Temple and Schur bounds for Cr₃Fe₂ as a 5-site fragment of the triangular lattice

Sites 1, 3, 4 are Cr³⁺ (s = 3/2); sites 2, 5 are Fe³⁺ (s = 5/2). H = Σ J Sᵢ·Sⱼ over 5 bonds (model values, cm⁻¹):
J = 30 on 2–3, 4–5
J = 4 on 1–3, 1–4, 3–4
Bound E(S), the lowest energy of total spin S, and find the ground state's spin.

Bounds are rounded outwards (lower ones down, upper ones up), and the squared elements w and the terms of Schur's sum are rounded up. Errors and differences come from the printed numbers.

With S(…) summing spins, H is H₀ = 30 S₄·S₅ + 30 S₂·S₃ plus V = 4 S₁·S₃ + 4 S₁·S₄ + 4 S₃·S₄. If S(4,5), S(1,4,5) and S(2,3) have spins a, b and c, H₀ has Kambe's levels ε = 15 a(a+1) + 15 c(c+1) − 375. Piece by piece,
  2 S(1,3,4)² ≥ 2×(1/2)×(3/2) = 1.5
Subtract the squares' s(s+1) terms, 6×3.75 = 22.5. So V ≥ 1.5 − 22.5 = −21.

By Weyl, a sector's nth level is at least its nth ε − 21; ρ is this bound for n = 2. Its first Kambe state has ⟨H⟩ = η ≥ E, where each bond of V adds J × projection factors × the dot product of the groups it joins. V's squared elements w to other states follow from 6j symbols, and only nonzero ones are listed. Temple gives E ≥ η − Σw/(ρ − η) if η < ρ. The Schur complement gives E ≥ L if L < ρ and Σ w/(ε − 21 − L) ≤ η − L.

S = 7/2, 52 multiplets: (a, b, c) = (1, 5/2, 1) at ε = −315, (1, 3/2, 2) at −255, (1, 5/2, 2) at −255, (2, 5/2, 1) at −255, …
  η = −315 + 4×(3/5)×(−3/4)×(5/2) + 4×(−3/4)×(3/2) + 4×(−3/4)×(−3/10)×(5/2) = −321.75, and ρ = −276.
  To (1, 3/2, 2) at −255: w = (4×4 + 3×4)²×189/3200 = 46.305
  To (1, 5/2, 2) at −255: w = (2×4 − 4)²×5103/6400 < 12.76
  To (2, 5/2, 1) at −255: w = (14×4 − 3×4)²×27/1280 < 40.84
  To (2, 7/2, 1) at −255: w = 4²×729/640 = 18.225
  To (2, 3/2, 2) at −195: w = 4²×1323/16000 = 1.323
  To (2, 5/2, 2) at −195: w = 4²×15309/32000 = 7.6545
  To (2, 7/2, 2) at −195: w = 4²×567/640 = 14.175
  Temple: E ≥ −321.75 − 141.2825/45.75 ≥ −324.84.
  Schur: L = −324.41 works, as 46.305/48.41 + 12.76/48.41 + 40.84/48.41 + 18.225/48.41 + 1.323/108.41 + 7.6545/108.41 + 14.175/108.41 ≤ 0.957 + 0.264 + 0.844 + 0.377 + 0.013 + 0.071 + 0.131 = 2.657 ≤ 2.66.

S = 5/2, 52 multiplets: (a, b, c) = (1, 3/2, 1) at ε = −315, (1, 5/2, 1) at −315, (1, 1/2, 2) at −255, (1, 3/2, 2) at −255, …
  η = −315 + 4×(11/15)×(−3/4)×(3/2) + 4×(−3/4)×(−1) + 4×(−3/4)×(−1/5)×(3/2) = −314.4. The lowest ε is degenerate, so Weyl's E ≥ −336 stands.

S = 3/2, 43 multiplets: (a, b, c) = (1, 1/2, 1) at ε = −315, (1, 3/2, 1) at −315, (1, 5/2, 1) at −315, (1, 1/2, 2) at −255, …
  η = −315 + 4×(5/3)×(−3/4)×(1/2) + 4×(−3/4)×(−5/2) + 4×(−3/4)×(1/2)×(1/2) = −310.75. The lowest ε is degenerate, so Weyl's E ≥ −336 stands.

S = 1/2, 24 multiplets: (a, b, c) = (1, 1/2, 1) at ε = −315, (1, 3/2, 1) at −315, (2, 1/2, 1) at −255, (1, 3/2, 2) at −255, …
  η = −315 + 4×(5/3)×(−3/4)×(−1) + 4×(−3/4)×(−5/2) + 4×(−3/4)×(1/2)×(−1) = −301. The lowest ε is degenerate, so Weyl's E ≥ −336 stands.

Diagonalization certifies −323.51512 ≤ E(7/2) ≤ −323.51511. Errors from that upper end, relative to η − E ≈ −321.75 + 323.51511 = 1.76511, with Schur and Ritz keeping the lowest Kambe states exactly:
  Weyl: ≥ −336 (707%)
  Temple: ≥ −324.84 (75%)
  1 state: ≥ −324.41 (51%), ≤ −321.75 (100%)
  5 states: ≥ −323.554 (2.2%), ≤ −323.31 (12%)
  14 states: ≥ −323.51555 (0.025%), ≤ −323.5114 (0.21%)
  22 states: ≥ −323.51513 (<0.01%), ≤ −323.51495 (<0.01%)
Second-order perturbation theory, −321.75 − 46.305/60 − 12.76/60 − 40.84/60 − 18.225/60 − 1.323/120 − 7.6545/120 − 14.175/120 ≈ −323.91, is too low by 22% of η − E.

For other spins Weyl gives E(9/2) ≥ −276 from (1, 5/2, 2), E(11/2) ≥ −216 from (2, 7/2, 2), E(13/2) ≥ −126 from (2, 7/2, 3), and no less for the rest. That leaves S = 1/2, 3/2, 5/2 and 7/2 open. With every sector diagonalized, E(7/2) ≤ −323.51511 and any other spin has E ≥ −323.481, so 7/2 is lowest, by at least 0.03411 cm⁻¹.